Two electrons in an elliptic quantum dot in a magnetic field

Two electrons in a trap with frequencies 1 and 1.5, and a magnetic field of cyclotron frequency 0.5, have the relative Hamiltonian H = p² + ¼[1.0625x² + 2.3125y²] − 0.25L + λ/r on ℝ², in oscillator units, with λ = 2 and L the angular momentum. E₁ ≤ E₂ ≤ … are its triplet levels that are odd under inversion.

Bounds, including ρ, are rounded outwards (lower ones down, upper ones up), and the starting bound on E₅ is lowered by a further 0.001. Gaps come from the printed numbers.

At λ = 0 the modes have frequencies ½[√(2.5² + 0.5²) ∓ √(0.5² + 0.5²)], so the levels 0.9212(i + ½) + 1.6283(j + ½), with i + j odd, begin with 2.1960 at (1, 0), 2.9031 at (0, 1), 4.0384 at (3, 0), 4.7455 at (2, 1) and 5.4526 at (1, 2). The tangent 2/r ≥ 3/2.11 − r²/2.11³ takes 0.42581 off each squared trap frequency, leaving modes 0.6956 and 1.4712. So E₁ ≥ 3.200 from 1.4218 + 1.5 × 0.6956 + 0.5 × 1.4712 and E₂ ≥ 3.976 from 1.4218 + 0.5 × 0.6956 + 1.5 × 1.4712.

Trial functions are rᵏ exp(ilθ) exp(−0.325r²), with θ the angle from the x axis and |l| ≤ k ≤ D. H sends rᵏ to (l² − k²)rᵏ⁻² + λrᵏ⁻¹ + (1.3k + 1.3 − 0.25l)rᵏ + (0.155625 − 0.3125 cos²θ)rᵏ⁺², and between l = −1, 1 and 3, cos²θ has diagonal 1/2, 1/2, 1/2 and couplings 1/4 and 1/4.

Levels rise with λ, and if Eₙ₊₁ ≥ ρ, a state with mean η < ρ and variance σ² proves Eₙ ≥ η − σ²/(ρ − η). So start from E₅ ≥ 5.451, and raise λ while the Ritz value of E₄ (D = 28) stays under that.
λ | Ritz values just below η | η − σ²/(ρ − η) | from here on
1.3 | 3.02, 3.79, 4.65 | 5.4123 − (1.2×10⁻¹⁹)/(5.451 − 5.4123) | E₄ ≥ 5.412

At λ = 2, take ρ = 5.412. On the lowest three Ritz vectors, each negative eigenvalue μ of H − ρ against (H − ρ)² gives one of Lehmann's lower bounds ρ + 1/μ, from E₃ down. E₁'s gap is relative to its Coulomb shift 1.22.
D | functions | E₃ | E₂ | E₁ | σ² for E₁ | gap | time
4 | 12 | [4.22, 5.14] | [3.82, 4.24] | [3.386, 3.425] | 0.018 | 3.2% | 9 ms
6 | 24 | [4.86, 4.99] | [4.23271, 4.23319] | [3.41951, 3.42005] | 0.00098 | 0.044% | 20 ms
8 | 40 | [4.964, 4.975] | [4.233076, 4.233095] | [3.419857, 3.419877] | 3.8×10⁻⁵ | 0.0016% | 20 ms
12 | 84 | [4.973487, 4.973511] | [4.233091069, 4.233091088] | [3.419871636, 3.419871654] | 3.4×10⁻⁸ | 1.5×10⁻⁶% | 40 ms
For E₁ alone, ρ = 3.976 would have served too. E₁'s trial state has weights 0.0032, 0.1753, 0.7804, 0.0398, 0.0012 in l = −3, −1, 1, 3, 5, and under 0.0001 in each other l.